Delsarte–Yudin bounds for 43 particles on the sphere S³ with the flat-topped repulsion exp(−(r/1.5)⁴)

N = 43 classical particles lie on the unit sphere in ℝ⁴, and r is the chord between two. The energy E sums exp(−(r/1.5)⁴) over all 903 pairs, and E₀ is its minimum. Particles may coincide.

Bounds, including those on the energy's second difference in N, are rounded outwards (lower ones down, upper ones up). Gaps and the slack on the trial come from the printed bounds.

Write exp(−(r/1.5)⁴) as f(t), with t = x·y = 1 − r²/2. The zonal polynomials of S³ are P₁ = t, P₂ = (4t² − 1)/3, P₃ = 2t³ − t, P₄ = (16t⁴ − 12t² + 1)/5, P₅ = (16t⁵ − 16t³ + 3t)/3, … By the addition theorem, each structure factor S_k = 1 + (2/43) Σ_pairs P_k(t) is a sum of squares. For h = Σ c_k P_k,
E = 924.5 c₀ − 21.5 h(1) + Σ_pairs (f − h) + 21.5 Σ_(k≥1) c_k S_k,
so E₀ ≥ 924.5 c₀ − 21.5 h(1) if h ≤ f and c₁, c₂, … ≥ 0. Numerically f = 0.486 + 0.592 P₁ + 0.0710 P₂ − 0.119 P₃ − 0.0403 P₄ + 0.00594 P₅ + 0.00453 P₆ + … The negative P₃ term rules out h = f.

Linear programs find h, and interval arithmetic proves h ≤ f. The dual optimum (uncertified) gives a particle w partners at each contact point t, and its first negative S_k shows the least degree worth trying next.
degree | t (w) with w ≥ 0.01 | f(t) | lower bound | next S_k ≤ −0.002 (k ≤ 20) | seconds
1 | −0.261 (34.1), 1 (7.9) | 0.285, 1 | 378.563 | – | 0.02

The best of 300 descents puts the particles on 5 sites, to within r = 0.02: 3 sites holding 9 and 2 sites holding 8. Pairs of sites lie at t = −0.275 (×3), −0.243 (×6), −0.209 (×1). Its S_k start 0.0036, 0.073, 16, 11, 2.8, 9.7. Its verified energy gives 378.563 ≤ E₀ ≤ 378.728. Random positions average 439.03, so the correlation energy (the amount that the upper bound saves) is 60.30. Relative to the correlation energy, the gap is 0.27% at degree 1.

A short certificate is exactly
h = 0.432734 + 0.56726 P₁,
with h ≤ f proved on 15 subintervals. It has h(1) = 0.999994 against f(1) = 1, so E₀ ≥ 378.562. Its slack on the trial is 0.166. From unrounded values, S₁ supplies 26.4% of that. The table shares out the rest, assigning the trial's pairs to the nearest local minimum of f − h.
t | P₁ | f | h | pairs | share of slack
−0.261 | −0.261 | 0.284679 | 0.284679 | 739 | 73.0%
1 | 1 | 1.000000 | 0.999994 | 164 | 0.6%

The same h gives E₀ ≥ 0.216367N² − 0.499997N for every N.
N | lower | trial's sites × occupancy | upper
41 | 343.213 | 1×9 + 4×8 | 343.340
42 | 360.671 | 2×9 + 3×8 | 360.841
43 | 378.562 | 3×9 + 2×8 | 378.728
44 | 396.886 | 4×9 + 1×8 | 397.005
45 | 415.6433 | 5×9 | 415.6780
With the best bounds for 43, this puts E₀(44) − 2E₀(43) + E₀(42) between 0.10 and 0.72.

Must particles come close? If all pairs have r ≥ r₀, h ≤ f is only needed there, and degree 20 gives E ≥ 378.583 for r₀ = 0.02, E ≥ 378.684 for r₀ = 0.05 and E ≥ 379.041 for r₀ = 0.1. The last exceeds the upper bound, so every ground state has a pair with r < 0.1.